Raising a lower bound with T1 and T2 operators, a few at a time: 4 electrons in 4 orbitals of nitryl chloride with its Cl–N bond stretched to 3.00 Å

Nitryl chloride (ClNO₂, SMILES Cl[N+](=O)[O-], with its heavy atoms numbered from the left), with its Cl–N bond stretched from 1.89 to 3.00 Å. It lies in the yz plane. Bond lengths in Å: N–O3, N–O4 1.16. We keep 4 electrons in 4 localized RHF/6-31G orbitals, and freeze the other 36. Filled in the mean field: 1 = πx(N–O4), 2 = σ(Cl–N). Empty: 3 = pz(Cl) + sp(N) − p(O3) − p(O4), 4 = πx*(O3–N–O4).

Let a_p and b_p remove an up and a down electron from orbital p, and E_pq = a_p†a_q + b_p†b_q. Then H = Σ h_pq E_pq + ½ Σ (pq|rs) (E_pq E_rs − δ_qr E_ps) is defined by these rounded integrals, with h_pq = h_qp and (pq|rs) = (qp|rs) = (rs|pq). Any others are set to zero. That can drop small repulsion integrals, apart from their mean field, which we add to h. With that and the rounding, this H is only a model of the active space. Energies are in millihartree.
h11 = −1944, h22 = −1504, h33 = −1429, h44 = −1494, h14 = −10, h23 = −271
(11|11) = 638, (11|22) = 289, (11|33) = 360, (11|44) = 498, (22|22) = 408, (22|33) = 376, (22|44) = 342, (33|33) = 395, (33|44) = 406, (44|44) = 567
(12|12) = 6, (13|13) = 9, (14|14) = 143, (23|23) = 151, (24|24) = 15, (34|34) = 16
(11|14) = 109, (11|23) = 119, (22|14) = −53, (22|23) = 38, (33|14) = −35, (33|23) = 77, (44|14) = −49, (44|23) = 160
(12|13) = 5, (12|24) = −7, (12|34) = −7, (13|24) = −6, (13|34) = −4, (14|23) = −39, (24|34) = 13

E₀ is the lowest energy of this finite-basis H for N↑ = 2 up and N↓ = 2 down electrons. Write u_p = a_p†a_p and d_p = b_p†b_p for the occupations. ⟨H⟩ is linear in the moments, the expectation values of normal-ordered products, which make up the reduced density matrices (RDMs). As H is real, we can take the state to be real, so that a product and its adjoint have the same moment. We also average every state over exchanging up and down, so that ⟨d1⟩ = ⟨u1⟩ and so on. Minimizing ⟨H⟩ over all values of the moments that meet a chosen set of necessary conditions is a semidefinite program, and gives a lower bound (the variational 2-RDM method, or bootstrap).

The N-representability conditions that we impose are:
- Sum rules: ⟨(N↑ − 2)X⟩ = ⟨(N↓ − 2)X⟩ = 0, where X is 1, a_p†a_q or b_p†b_q.
- The square O†O has ⟨O†O⟩ ≥ 0 for every real combination O of the operators in a chosen basis, so that their moment matrix ⟨A†B⟩ is positive semidefinite. It has a block for each way of changing N↑ and N↓, up to exchanging them: a†a (with b†b and 1), a†b, aa, ba, a†a†, a†b†, a and a†. Complete blocks give the P (pair), Q (hole pair) and G (particle–hole) conditions.

For a cubic operator O, the three-body terms cancel in the anticommutator {O†, O} = O†O + OO†, which we take as its square. So ⟨{O†, O}⟩ ≥ 0 is one more condition on the same moments (Erdahl). Cubic operators in the basis get blocks of their own, with entries ⟨{A†, B}⟩. The blocks are a†aa (with b†ba) and b†aa, which if complete give the T2 condition, and aaa and baa, which give T1.

This H is small enough to diagonalize, so we do that first. To make a trial state, we take the main kets of the exact lowest state, and optimize and round their amplitudes. This trial state, which we don't normalize, gives an upper bound. In its kets, pq creates the singlet pair a_p†b_q† + a_q†b_p†, and pp creates a_p†b_p†.
ψ = 500|11 22⟩ − 162|11 33⟩ − 74|22 44⟩ + 26|33 44⟩ − 21|14 22⟩ + 12|11 23⟩ − 12|12 34⟩ + 11|14 33⟩ − 6|11 44⟩ + 5|14 23⟩ + 2|23 44⟩
Its energy is U ≈ −4780.060, and its correlation energy, counted from its first ket, is 74. The orbitals hold 1.95, 1.80, 0.20 and 0.05 electrons. By the gap we mean U minus the lower bound, and by a gain or loss a rise or fall of the lower bound. We also use E₀ to judge our progress and decide when to stop.

We start with every linear and quadratic operator in the basis. The bound is then −4782.386.

At each step we look for single operators or small groups that would rule out the current minimizer, and shortlist them, mainly by cheap estimates that use ψ. We try each candidate by solving again, and keep the one that raises the bound most per operator. Those that we show or work through are picked afterwards: the winner, and a sample that favours large gains and violations. Choices are made before rounding, and ties or very near ties are broken arbitrarily. Gains, losses and computed bounds follow from the rounded gaps, so a very small gain or loss shows as zero. Moments, matrix entries, weights and other diagnostics are each rounded from unrounded values, so they can disagree in the last digits, or show as zero when small. Numbers are computed in floating point unless they are called proved. Proved bounds are rounded outwards, and the windows between them come from the printed numbers, as do percentages. By the minimizer we mean the optimal moments, taken near their analytic centre if they aren't unique.

The dual solution is a certificate: it writes ⟨H⟩ as the bound plus nonnegative terms, such as weighted squares. A term's slack is its value in ψ, so the slacks add up to the gap and show where the bound, or ψ, falls short. In a tight certificate, an operator's square can therefore have a large weight only if the operator nearly annihilates ψ. A certificate's split into squares isn't unique, so squares that we quote in different places can come from different splits. In tables, O combines the new operators, and perhaps some already in the basis, so that its square has a negative average at the minimizer.

Step 1. The gap is 2.326. We try 22 candidates, and show 10.
Slack in each block or other part of the certificate, leaving out any that rounds to zero: a†a 1.76, a†b 0.20, aa 0.03, ba 0.21, a†a† 0.03, a†b† 0.10.
The off-diagonal moments that lower the minimizer's energy most, relative to ψ, are ⟨d4a2†a3⟩ = −0.0044 (−0.0014 in ψ; coefficient 640 in ⟨H⟩, counting every term with this moment), ⟨a1†b2†b3a4⟩ = 0.043 (0.032 in ψ; coefficient −156 in ⟨H⟩) and ⟨a1†b1†b4a4⟩ = −0.149 (−0.145 in ψ; coefficient 286 in ⟨H⟩).
add | O | ⟨{O†, O}⟩ | in ψ | gain
a2†a3a1, b2†b1a3, b3†b4a3 | b3†b4a3 − 0.2 b2†b1a3 + 0.1 a2†a3a1 | −0.0053 | 0.0014 | 0.216
a3†a4a2, a4†a3a2, b1†b2a2, b4†b3a2 | b4†b3a2 + 0.6 a4†a3a2 − 0.3 b1†b2a2 − 0.1 a3†a4a2 | −0.0074 | 0.0030 | 0.561
b1†a3a2 | b1†a3a2 | −0.00029 | 0.00013 | 0.027
b1†a4a2, b3†a3a2, b4†a3a1, b4†a4a2 | b4†a4a2 − 0.9 b3†a3a2 − 0.3 b4†a3a1 + 0.1 b1†a4a2 | −0.010 | 0.0021 | 0.576
b2†a4a1 | b2†a4a1 | −0.00092 | 0.00013 | 0.074
b2†a4a3, b3†a3a1, b3†a4a2, b4†a4a1 | b3†a3a1 − 0.7 b4†a4a1 − 0.5 b3†a4a2 + 0.1 b2†a4a3 | −0.010 | 0.0005 | 0.657
b3†a3a1, b3†a4a2, b4†a4a1 | b3†a3a1 − 0.7 b4†a4a1 − 0.3 b3†a4a2 | −0.0076 | 0.0021 | 0.474
b3†a3a2 | b3†a3a2 | −0.00043 | 0.0010 | 0.017
b1a3a1, b4a3a1, b3a4a1, b4a4a2 | b4a3a1 + 0.9 b3a4a1 − 0.3 b4a4a2 + 0.1 b1a3a1 | −0.010 | 0.0021 | 0.576
b3a3a1, b4a3a2, b3a4a2 | b3a4a2 + 0.7 b4a3a2 − 0.3 b3a3a1 | −0.0076 | 0.0021 | 0.474
We keep b2†a4a3, b3†a3a1, b3†a4a2 and b4†a4a1. To see why b3†a4a2 and b2†a4a3 go together, note that (b3†a4a2)†|11 33⟩ = −(b2†a4a3)†|11 22⟩. These kets have amplitudes −162 and 500 in ψ, so they cancel in the adjoint of b3†a4a2 − 0.32 b2†a4a3. Its square averages to 0.016 in ψ, against 0.11 for b3†a4a2 alone. The new certificate has b2†a4a3 in the square of b4†a4a1 − 0.87 b3†a3a1 + 0.51 b3†a4a2 − 0.1 b2†a4a3, with weight 91.

Step 2. The gap is 1.669. We try 22 candidates, and show 8.
Slack by part: a†a 1.17, a†b 0.09, aa 0.03, ba 0.11, a†a† 0.03, a†b† 0.19, b†aa 0.05.
Terms with most slack, taking at most one from each block: the square of a1†a4 + b1†b4 − 0.64 a2†a3 − 0.64 b2†b3 + … with weight 158 has 0.47.
(a) The minimizer has ⟨u4⟩ = 0.0274 (0.0253 in ψ). For A = b4a4a1 and B = b2a2a1,
⟨{A†, A}⟩ = 1 − ⟨u1⟩ − 2⟨u4⟩ + ⟨u1u4⟩ + ⟨u1d4⟩ + ⟨u4d4⟩ = −0.0002
⟨{A†, B}⟩ = ⟨a2†b2†b4a4⟩ = −0.028, ⟨{B†, B}⟩ = 1 − ⟨u1⟩ − 2⟨u2⟩ + ⟨u1u2⟩ + ⟨u1d2⟩ + ⟨u2d2⟩ = 0.88
So O = A + 0.03B has ⟨{O†, O}⟩ = −0.0011, against 0.00029 in ψ.
Adding b2a2a1 and b4a4a1 gains 0.244, and separately they gain 0.000 and 0.019.
(b) The minimizer has ⟨d3a1†a4⟩ = −0.008 (−0.005 in ψ; coefficient −140 in ⟨H⟩) and ⟨u3d3⟩ = 0.0969 (0.0954 in ψ). For A = b3†a3a1, B = b3†a4a3 and C = b3†a4a2,
⟨{A†, A}⟩ = ⟨u3⟩ + ⟨u1u3⟩ − ⟨u1d3⟩ − ⟨u3d3⟩ = 0.0047
⟨{A†, B}⟩ = −⟨u3a1†a4⟩ + ⟨d3a1†a4⟩ = −0.00037, ⟨{B†, B}⟩ = ⟨u3⟩ + ⟨u3u4⟩ − ⟨u3d3⟩ − ⟨u3d4⟩ = 0.0011
⟨{A†, C}⟩ = ⟨a1†a3†a4a2⟩ = 0.0209, ⟨{B†, C}⟩ = ⟨u4a2†a3⟩ − ⟨d3a2†a3⟩ = 0.0062, ⟨{C†, C}⟩ = ⟨u3⟩ + ⟨u2u4⟩ − ⟨u2d3⟩ − ⟨u3d4⟩ = 0.113
So O = A + B − 0.2C has ⟨{O†, O}⟩ = −0.0013, against 0.00037 in ψ.
Adding b3†a4a3 gains 0.025.
(c) The minimizer has ⟨u4⟩ = 0.0274 (0.0253 in ψ). For A = b4a4a1,
⟨{A†, A}⟩ = 1 − ⟨u1⟩ − 2⟨u4⟩ + ⟨u1u4⟩ + ⟨u1d4⟩ + ⟨u4d4⟩ = −0.00023
So O = A has ⟨{O†, O}⟩ = −0.00023, against 0.00013 in ψ.
Adding b4a4a1 gains 0.019.
Gains from other candidates: b2†a3a1, b2†a4a2 and b3†a4a3 → 0.399; b2†a4a1 → 0.017; b4†a3a2 → 0.271; b1a3a1, b2a3a2 and b4a4a3 → 0.165; b3a3a1 and b4a4a1 → 0.246.
We keep b4†a3a2.

Step 3. The gap is 1.398. We try 23 candidates, and show 10.
(a) The minimizer has ⟨d2a1†a4⟩ = −0.026 (−0.031 in ψ; coefficient −212 in ⟨H⟩). For A = b2†a2a1, B = b4†a4a1, C = b2†a4a2 and D = b3†a2a1,
⟨{A†, A}⟩ = ⟨u2⟩ + ⟨u1u2⟩ − ⟨u1d2⟩ − ⟨u2d2⟩ = 0.0007
⟨{A†, B}⟩ = −⟨a2†b4†b2a4⟩ = 0.0013, ⟨{B†, B}⟩ = ⟨u4⟩ + ⟨u1u4⟩ − ⟨u1d4⟩ − ⟨u4d4⟩ = 0.0009
⟨{A†, C}⟩ = −⟨u2a1†a4⟩ + ⟨d2a1†a4⟩ = 0.0004, ⟨{B†, C}⟩ = −⟨a1†b2†b4a2⟩ = −0.0009, ⟨{C†, C}⟩ = ⟨u2⟩ + ⟨u2u4⟩ − ⟨u2d2⟩ − ⟨u2d4⟩ = 0.0043
⟨{A†, D}⟩ = ⟨a2†a3⟩ − ⟨d1a2†a3⟩ − ⟨d2a2†a3⟩ = −0.026, ⟨{B†, D}⟩ = −⟨a2†b4†b3a4⟩ = 0.001, ⟨{C†, D}⟩ = ⟨a1†b2†b3a4⟩ = 0.040, ⟨{D†, D}⟩ = ⟨u3⟩ + ⟨u1u2⟩ − ⟨u1d3⟩ − ⟨u2d3⟩ = 0.88
So O = A − 0.6B − 0.5C + 0.05D has ⟨{O†, O}⟩ = −0.0029, against 0.00037 in ψ.
Adding b2†a2a1, b2†a4a2 and b3†a2a1 gains 0.388, and separately they gain 0.018, 0.026 and 0.031.
(b) The minimizer has ⟨u3⟩ = 0.1002 (0.0975 in ψ) and ⟨a1†b3†b1a3⟩ = −0.0021 (−0.0004 in ψ; coefficient 18 in ⟨H⟩). For A = b1a4a3, B = b3a4a1 and C = b1a3a1,
⟨{A†, A}⟩ = 1 − ⟨u1⟩ − ⟨u3⟩ − ⟨u4⟩ + ⟨u1d3⟩ + ⟨u1d4⟩ + ⟨u3u4⟩ = 0.0019
⟨{A†, B}⟩ = ⟨a1†b3†b1a3⟩ = −0.0021, ⟨{B†, B}⟩ = 1 − ⟨u1⟩ − ⟨u3⟩ − ⟨u4⟩ + ⟨u1u4⟩ + ⟨u1d3⟩ + ⟨u3d4⟩ = 0.0011
⟨{A†, C}⟩ = ⟨a1†a4⟩ − ⟨d1a1†a4⟩ − ⟨u3a1†a4⟩ = 0.015, ⟨{B†, C}⟩ = ⟨a1†b3†b4a3⟩ = −0.001, ⟨{C†, C}⟩ = 1 − 2⟨u1⟩ − ⟨u3⟩ + ⟨u1u3⟩ + ⟨u1d1⟩ + ⟨u1d3⟩ = 0.11
So O = A + 0.7B − 0.1C has ⟨{O†, O}⟩ = −0.0023, against 0.00081 in ψ.
Adding b1a3a1, b3a4a1 and b1a4a3 gains 0.031, though none of them helps alone.
Gains from other candidates: b1†a4a1 → 0.010; b1†a4a1, b2†a2a1 and b3†a2a1 → 0.192; b1†a4a1 and b3†a4a3 → 0.061; b1†a3a2 → 0.016; b2†a2a1 → 0.018; b2†a3a1 → 0.010; b3†a4a3 → 0.040; b1a4a1 and b2a4a2 → 0.012.
We keep b2†a2a1, b2†a4a2 and b3†a2a1. Note that b2†a4a2|12 34⟩ = −b3†a2a1|11 22⟩ and b2†a4a2|14 23⟩ = b3†a2a1|11 22⟩. In ψ, |12 34⟩, |14 23⟩ and |11 22⟩ have amplitudes −12, 5 and 500, so they cancel in b2†a4a2 − 0.034 b3†a2a1. Its square averages to 0.0014 in ψ, against 0.0025 for b2†a4a2 alone. The new certificate has b3†a2a1 in the square of b3†a3a1 + 0.97 b2†a4a2 − 0.91 b2†a2a1 − 0.08 b3†a2a1 + …, with weight 90.

Step 4. The gap is 1.010. We try 22 candidates, and show 9.
Slack by part: a†a 0.59, a†b 0.05, ba 0.01, a†b† 0.25, b†aa 0.11.
Terms with most slack: the square of a1†a4 + b1†b4 − 0.26 a2†a3 + 0.27 + … with weight 233 has 0.32; the square of a2†b2† + 0.31 a3†b3† − 0.25 a2†b3† − 0.25 a3†b2† + … with weight 209 has 0.18; the square of b2†a4a2 − 0.99 b4†a3a2 + 0.95 b3†a3a1 − 0.85 b2†a2a1 + … with weight 76 has 0.08.
(a) The minimizer has ⟨u4a2†a3⟩ = −0.0024 (0.0000 in ψ; coefficient 588 in ⟨H⟩) and ⟨u3d3⟩ = 0.0962 (0.0954 in ψ). For A = b3†a4a3, B = b3†a4a2 and C = b2†a4a3,
⟨{A†, A}⟩ = ⟨u3⟩ + ⟨u3u4⟩ − ⟨u3d3⟩ − ⟨u3d4⟩ = 0.00096
⟨{A†, B}⟩ = ⟨u4a2†a3⟩ − ⟨d3a2†a3⟩ = 0.00427, ⟨{B†, B}⟩ = ⟨u3⟩ + ⟨u2u4⟩ − ⟨u2d3⟩ − ⟨u3d4⟩ = 0.1163
⟨{A†, C}⟩ = ⟨a2†a3⟩ − ⟨d3a2†a3⟩ − ⟨d4a2†a3⟩ = 0.0231, ⟨{B†, C}⟩ = −⟨a2†b2†b3a3⟩ = 0.2933, ⟨{C†, C}⟩ = ⟨u2⟩ − ⟨u2d3⟩ − ⟨u2d4⟩ + ⟨u3u4⟩ = 0.877
So O = A + 0.2B − 0.1C has ⟨{O†, O}⟩ = −0.00026, against 0.00057 in ψ.
Adding b3†a4a3 gains 0.040.
(b) The minimizer has ⟨u1u2⟩ = 0.876 (0.880 in ψ) and ⟨u1d4⟩ = 0.0042 (0.0032 in ψ). For A = b1†a4a1, B = b2†a2a1, C = b4†a4a1 and D = b3†a2a1,
⟨{A†, A}⟩ = ⟨u1⟩ + ⟨u1u4⟩ − ⟨u1d1⟩ − ⟨u1d4⟩ = 0.00104
⟨{A†, B}⟩ = −⟨a1†b2†b4a2⟩ = 0.00020, ⟨{B†, B}⟩ = ⟨u2⟩ + ⟨u1u2⟩ − ⟨u1d2⟩ − ⟨u2d2⟩ = 0.00130
⟨{A†, C}⟩ = ⟨a1†a4⟩ − ⟨d1a1†a4⟩ − ⟨d4a1†a4⟩ = 0.00029, ⟨{B†, C}⟩ = −⟨a2†b4†b2a4⟩ = 0.00066, ⟨{C†, C}⟩ = ⟨u4⟩ + ⟨u1u4⟩ − ⟨u1d4⟩ − ⟨u4d4⟩ = 0.0013
⟨{A†, D}⟩ = −⟨a1†b2†b4a3⟩ = −0.0259, ⟨{B†, D}⟩ = ⟨a2†a3⟩ − ⟨d1a2†a3⟩ − ⟨d2a2†a3⟩ = −0.0231, ⟨{C†, D}⟩ = −⟨a2†b4†b3a4⟩ = 0.0019, ⟨{D†, D}⟩ = ⟨u3⟩ + ⟨u1u2⟩ − ⟨u1d3⟩ − ⟨u2d3⟩ = 0.88
So O = A + 0.9B − 0.6C + 0.05D has ⟨{O†, O}⟩ = −0.00072, against 0.00032 in ψ.
Adding b1†a4a1 gains 0.048.
Gains from other candidates: b1†a3a2 → 0.024; b2†a3a2, b3†a3a2 and b4†a3a1 → 0.021; b3†a3a2 and b4†a3a1 → 0.003; b2a3a1, b1a3a2 and b2a4a2 → 0.004; b3a4a1 and b4a4a2 → 0.003; b1a3a2 and b2a4a2 → 0.001; b2a3a2 and b3a3a2 → 0.055.
We keep b1†a4a1, which takes two electrons from πx(N–O4) and πx*(O3–N–O4) and puts one into πx(N–O4). The new certificate has b1†a4a1 in the square of b4†a4a1 − 0.72 b1†a4a1 − 0.63 b2†a2a1 + 0.17 b3†a3a1 + …, with weight 120, and its cross terms with b1†a4a1 supply 173 of the coefficient 436 of ⟨d1a1†a4⟩ in ⟨H⟩.

Step 5. The gap is 0.962. We try 16 candidates, and show 8.
(a) The minimizer has ⟨u1u2⟩ = 0.876 (0.880 in ψ) and ⟨u4⟩ = 0.0268 (0.0253 in ψ). For A = b3a4a1 and B = b4a2a1,
⟨{A†, A}⟩ = 1 − ⟨u1⟩ − ⟨u3⟩ − ⟨u4⟩ + ⟨u1u4⟩ + ⟨u1d3⟩ + ⟨u3d4⟩ = 0.00128
⟨{A†, B}⟩ = ⟨a2†b4†b3a4⟩ = −0.00188, ⟨{B†, B}⟩ = 1 − ⟨u1⟩ − ⟨u2⟩ − ⟨u4⟩ + ⟨u1u2⟩ + ⟨u1d4⟩ + ⟨u2d4⟩ = 0.00237
So O = A + 0.8B has ⟨{O†, O}⟩ = −0.00021, against 0.00023 in ψ.
Adding b4a2a1 and b3a4a1 gains 0.000.
(b) The minimizer has ⟨u3⟩ = 0.0991 (0.0975 in ψ) and ⟨d2a2†a3⟩ = 0.0207 (0.0189 in ψ; coefficient 152 in ⟨H⟩). For A = b2a3a2 and B = b3a3a2,
⟨{A†, A}⟩ = 1 − 2⟨u2⟩ − ⟨u3⟩ + ⟨u2u3⟩ + ⟨u2d2⟩ + ⟨u2d3⟩ = 0.00040
⟨{A†, B}⟩ = −⟨a2†a3⟩ + ⟨d2a2†a3⟩ + ⟨d3a2†a3⟩ = 0.00073, ⟨{B†, B}⟩ = 1 − ⟨u2⟩ − 2⟨u3⟩ + ⟨u2u3⟩ + ⟨u2d3⟩ + ⟨u3d3⟩ = 0.00037
So O = A − B has ⟨{O†, O}⟩ = −0.00069, against 0.00025 in ψ.
Adding b2a3a2 and b3a3a2 gains 0.051, though neither helps alone.
(c) The minimizer has ⟨u4d4⟩ = 0.0227 (0.0218 in ψ) and ⟨u1d4⟩ = 0.0039 (0.0032 in ψ). For A = b4†a4a1, B = b2†a4a2, C = b3†a4a2 and D = b2†a3a1,
⟨{A†, A}⟩ = ⟨u4⟩ + ⟨u1u4⟩ − ⟨u1d4⟩ − ⟨u4d4⟩ = 0.001246
⟨{A†, B}⟩ = −⟨a1†b2†b4a2⟩ = 0.000274, ⟨{B†, B}⟩ = ⟨u2⟩ + ⟨u2u4⟩ − ⟨u2d2⟩ − ⟨u2d4⟩ = 0.00355
⟨{A†, C}⟩ = −⟨a1†b3†b4a2⟩ = −0.01132, ⟨{B†, C}⟩ = ⟨a2†a3⟩ − ⟨d2a2†a3⟩ − ⟨d4a2†a3⟩ = −0.00458, ⟨{C†, C}⟩ = ⟨u3⟩ + ⟨u2u4⟩ − ⟨u2d3⟩ − ⟨u3d4⟩ = 0.1167
⟨{A†, D}⟩ = −⟨a2†b4†b3a4⟩ = 0.00188, ⟨{B†, D}⟩ = ⟨a1†a3†a4a2⟩ = 0.01740, ⟨{C†, D}⟩ = 0, ⟨{D†, D}⟩ = ⟨u2⟩ + ⟨u1u3⟩ − ⟨u1d2⟩ − ⟨u2d3⟩ = 0.1167
So O = A + 0.5B + 0.12C − 0.1D has ⟨{O†, O}⟩ = −0.00013, against 0.00016 in ψ.
Adding b2†a3a1 gains 0.063.
Gains from other candidates: b1†b2a1, b1†b3a1 and b4†b3a1 → 0.001; b1†a2a1, b1†a3a1 and b1†a4a2 → 0.023; b1†a3a2 → 0.022; b3†a4a3 → 0.049; b1a3a1, b1a4a2 and b1a4a3 → 0.023.
We keep b2†a3a1.

Step 6. The gap is 0.899. We try 17 candidates, and show 7.
add | O | ⟨{O†, O}⟩ | in ψ | gain
b1†a2a1, b1†a3a1, b1†a4a2 | b1†a2a1 − 0.5 b1†a3a1 + 0.2 b1†a4a2 | −0.00038 | 0.0014 | 0.002
b1†a3a2 | b1†a3a2 + 0.3 b2†a2a1 + 0.06 b2†a3a1 | −0.00019 | 0.00018 | 0.025
b3†a4a3 | b3†a4a3 − 0.8 b3†a3a1 + 0.34 b3†a4a2 − 0.1 b2†a4a3 + 0.03 b3†a2a1 | −0.00033 | 0.00032 | 0.040
b1a3a1, b2a4a1, b1a4a3 | b2a4a1 + b1a4a3 − 0.2 b1a3a1 | −0.00066 | 0.0017 | 0.003
b1a4a1, b1a3a2 | b1a4a1 − 0.4 b1a3a2 | −0.000089 | 0.000086 | 0.002
b1a4a1, b2a4a2 | b1a4a1 − 0.04 b2a4a2 | −0.000053 | 0.00018 | 0.001
b2a3a2, b3a3a2 | b3a3a2 − 0.9 b2a3a2 | −0.00069 | 0.00023 | 0.040
We keep b3†a4a3.

Step 7. The gap is 0.859. We try 23 candidates, and show 6.
Gains from some candidates: b1†a2a1, b1†a4a2 and b2†a3a2 → 0.005; b1†a3a2 → 0.032; b1a4a1 and b1a3a2 → 0.016; b1a4a1 and b2a4a2 → 0.010; b2a3a2 and b3a3a2 → 0.021; b3a3a2 and b4a4a2 → 0.004.
A larger group can help where its members can't. So when progress is slow, we may also add many of a block's operators at once, and repeatedly drop those that the certificate needs least. Of the groups along the way that are small enough for one step (never over 14) and keep over 15% of the gain that the pruning starts with, we take the one that gains most per operator. Blocks that are hardly violated or lack fewer than four operators are left out. A dash means that the operators added gain too little to be worth pruning, or that pruning left no such group. In block a†aa the pruning starts from only 64 of the missing operators.
block | lowest eigenvalue if complete | missing operators | gain from all | group left by pruning | its gain | per operator
a†aa | −0.0029 | 88 | 0.754 | u2a1, a2†a3a1, u2a4, u3a1, u4a1, d1a1, d1a4, b1†b4a4, b2†b4a3, b2†b3a4, b3†b2a1, b3†b4a2, b3†b2a4, b4†b1a4 | 0.201 | 0.014
b†aa | −0.0019 | 13 | 0.294 | b1†a2a1, b1†a3a1, b1†a4a2, b4†a2a1, b4†a4a2, b4†a4a3 | 0.234 | 0.039
baa | −0.0019 | 24 | 0.294 | b4a2a1, b1a3a1, b4a3a1, b1a4a2, b1a4a3, b4a4a3 | 0.234 | 0.039
We keep b1†a2a1, b1†a3a1, b1†a4a2, b4†a2a1, b4†a4a2 and b4†a4a3.

Step 8. The gap is 0.625. We try 14 candidates, and show 6.
Terms with most slack: the square of a2†b2† + 0.32 a3†b3† − 0.21 a2†b3† − 0.21 a3†b2† + … with weight 234 has 0.15; the square of a1†a4 + b1†b4 − 0.7 a2†a3 − 0.7 b2†b3 + … with weight 87 has 0.13; the square of b4a3 + b3a4 + 0.09 b4a2 + 0.09 b2a4 + … with weight 20 has 0.09.
(a) The minimizer has ⟨u3⟩ = 0.0989 (0.0975 in ψ) and ⟨u3d4⟩ = 0.0032 (0.0043 in ψ). For A = b3a4a1, B = b4a4a2 and C = b1a2a1,
⟨{A†, A}⟩ = 1 − ⟨u1⟩ − ⟨u3⟩ − ⟨u4⟩ + ⟨u1u4⟩ + ⟨u1d3⟩ + ⟨u3d4⟩ = 0.001126
⟨{A†, B}⟩ = ⟨a1†b3†b4a2⟩ = 0.01094, ⟨{B†, B}⟩ = 1 − ⟨u2⟩ − 2⟨u4⟩ + ⟨u2u4⟩ + ⟨u2d4⟩ + ⟨u4d4⟩ = 0.116
⟨{A†, C}⟩ = ⟨a1†b2†b4a3⟩ = 0.0242, ⟨{B†, C}⟩ = −⟨a1†b1†b4a4⟩ = 0.144, ⟨{C†, C}⟩ = 1 − 2⟨u1⟩ − ⟨u2⟩ + ⟨u1u2⟩ + ⟨u1d1⟩ + ⟨u1d2⟩ = 0.88
So O = A − 0.08B − 0.015C has ⟨{O†, O}⟩ = −0.000064, against 0.000017 in ψ.
Adding b1a2a1, b3a4a1 and b4a4a2 gains 0.006, though none of them helps alone.
(b) The minimizer has ⟨u2d4⟩ = 0.0232 (0.0214 in ψ). For A = b2†a4a1, B = b1†a2a1, C = b1†a4a2 and D = b4†a2a1,
⟨{A†, A}⟩ = ⟨u2⟩ + ⟨u1u4⟩ − ⟨u1d2⟩ − ⟨u2d4⟩ = 0.00022
⟨{A†, B}⟩ = −⟨a1†b4†b2a2⟩ = 0.00045, ⟨{B†, B}⟩ = ⟨u1⟩ + ⟨u1u2⟩ − ⟨u1d1⟩ − ⟨u1d2⟩ = 0.00257
⟨{A†, C}⟩ = −⟨a1†b1†b2a2⟩ = −0.00402, ⟨{B†, C}⟩ = ⟨d1a1†a4⟩ − ⟨u2a1†a4⟩ = −0.0142, ⟨{C†, C}⟩ = ⟨u1⟩ − ⟨u1d2⟩ − ⟨u1d4⟩ + ⟨u2u4⟩ = 0.116
⟨{A†, D}⟩ = −⟨a2†b2†b4a4⟩ = 0.0134, ⟨{B†, D}⟩ = ⟨a1†a4⟩ − ⟨d1a1†a4⟩ − ⟨d2a1†a4⟩ = 0.0352, ⟨{C†, D}⟩ = ⟨a1†b1†b4a4⟩ = −0.144, ⟨{D†, D}⟩ = ⟨u4⟩ + ⟨u1u2⟩ − ⟨u1d4⟩ − ⟨u2d4⟩ = 0.88
So O = A + 0.5B + 0.06C − 0.02D has ⟨{O†, O}⟩ = −0.00015, against 0.00015 in ψ.
Adding b2†a4a1 gains 0.015.
Gains from other candidates: b1†a3a2 → 0.008; b2†a3a2 → 0.024; b3†a3a2 → 0.013; b4a2a1, b3a3a2 and b4a4a2 → 0.006.
We keep b2†a3a2. Note that (b2†a3a2)†|12 34⟩ = −(b1†a4a2)†|11 33⟩. These kets have amplitudes −12 and −162 in ψ, so they cancel in the adjoint of b2†a3a2 + 0.074 b1†a4a2. Its square averages to 0.00015 in ψ, against 0.0010 for b2†a3a2 alone. The new certificate has b2†a3a2 in the square of b2†a3a2 + 0.59 b1†a2a1 − 0.4 b4†a4a3 + 0.18 b1†a4a2 + …, with weight 57, and its cross terms with b2†a3a2 supply −21 of the coefficient −28 of ⟨a1†b3†b4a2⟩ in ⟨H⟩.

Step 9. The gap is 0.601. We try 13 candidates, and show 4.
Gains from some candidates: b1†a3a2 → 0.007; b2†a4a1 → 0.009; b3†a4a1 → 0.001; b4a2a1, b3a3a2 and b4a4a2 → 0.000.
We again add many operators at once and prune them. In block a†aa the pruning starts from only 64 of the missing operators.
block | lowest eigenvalue if complete | missing operators | gain from all | group left by pruning | its gain | per operator
a†aa | −0.0025 | 88 | 0.496 | a1†a4a2, u2a3, u3a2, u4a2, u4a3, b1†b4a2, b1†b4a3, d2a2, b2†b3a2, d2a3, b2†b3a3, b4†b3a1 | 0.191 | 0.016
b†aa | −0.00027 | 6 | 0.036 | b1†a3a2, b1†a4a3, b2†a4a1, b3†a3a2, b4†a3a1 | 0.034 | 0.0068
baa | −0.00027 | 24 | 0.036 | b1a2a1, b1a3a1, b4a3a1, b2a4a1, b3a4a1, b2a3a2, b3a3a2, b1a4a2, b4a4a2, b1a4a3, b4a4a3 | 0.031 | 0.0028
We keep a1†a4a2, u2a3, u3a2, u4a2, u4a3, b1†b4a2, b1†b4a3, d2a2, b2†b3a2, d2a3, b2†b3a3 and b4†b3a1.

At step 8 we also tried adding many operators at once and pruning them, but got no better small group. With 30 operators added, the bound is −4780.470 and the gap is 0.410. We stop here to keep the program small.

Gains from completing one block: a†aa → 0.305; b†aa → 0.067; aaa → 0.000; baa → 0.067.
Completing every cubic block would leave a gap of 0.103.

To see which of the first 8 choices still matter, we take each out of the final basis in turn:
operators | gain when added | loss if removed now
b2†a4a3, b3†a3a1, b3†a4a2, b4†a4a1 | 0.657 | 0.403
b4†a3a2 | 0.271 | 0.119
b2†a2a1, b2†a4a2, b3†a2a1 | 0.388 | 0.172
b1†a4a1 | 0.048 | 0.030
b2†a3a1 | 0.063 | 0.025
b3†a4a3 | 0.040 | 0.021
b1†a2a1, b1†a3a1, b1†a4a2, b4†a2a1, b4†a4a2, b4†a4a3 | 0.234 | 0.327
b2†a3a2 | 0.024 | 0.002

Call an orbital full if it holds over 1.5 electrons in ψ, empty if under 0.5, and otherwise half-full. This is what the bound loses when a whole class of operators is taken out of the basis, leaving aside the constant and any linear operators:
takes electrons from | puts them into | operators | loss
empty, full | full | 11 | 0.766
empty, full | empty | 8 | 0.929
empty, empty | empty | 3 | 0.329
empty, empty | full | 3 | 0.206
full, full | full | 3 | 0.328
full, full | empty | 2 | 0.198

The sum-of-squares certificate for the conditions that we chose, rounded to rational numbers and verified in exact arithmetic, proves E₀ ≥ −4780.471. These are some of its main squares:
weight | operator | slack
199 | a2†b2† + 0.32 a3†b3† − 0.12 a2†b3† − 0.12 a3†b2† + … | 0.084
254 | b4†a4a1 − 0.25 b1†a4a1 + 0.15 b3†a4a2 + 0.14 b2†a4a2 + … | 0.007
191 | b4†a4a2 − 0.74 b4†a4a3 − 0.38 b1†a3a1 + 0.14 b1†a4a2 + … | 0.038
147 | b1†a2a1 − 0.82 b1†a3a1 + 0.39 b4†a4a3 + 0.14 b1†a4a2 + … | 0.004
139 | u3a2 + 0.54 b2†b3a2 − 0.31 b2†b3a3 + 0.24 d2a3 + … | 0.107
64 | b2†a2a1 + 0.77 b3†a4a3 − 0.72 b3†a3a1 − 0.55 b2†a4a2 + … | 0.019
Note that (u3a2)†|11 33⟩ = −(b2†b3a3)†|11 22⟩. These kets have amplitudes −162 and 500 in ψ, so they cancel in the adjoint of u3a2 − 0.32 b2†b3a3. Its square averages to 0.012 in ψ, against 0.10 for u3a2 alone.

With the trial state, we have proved −4780.471 ≤ E₀ ≤ −4780.059, a window of 0.412, or 0.56% of ψ's correlation energy. Our earlier diagonalization gave E₀ ≈ −4780.095, so the lower bound is off by 0.376 and the upper by 0.036.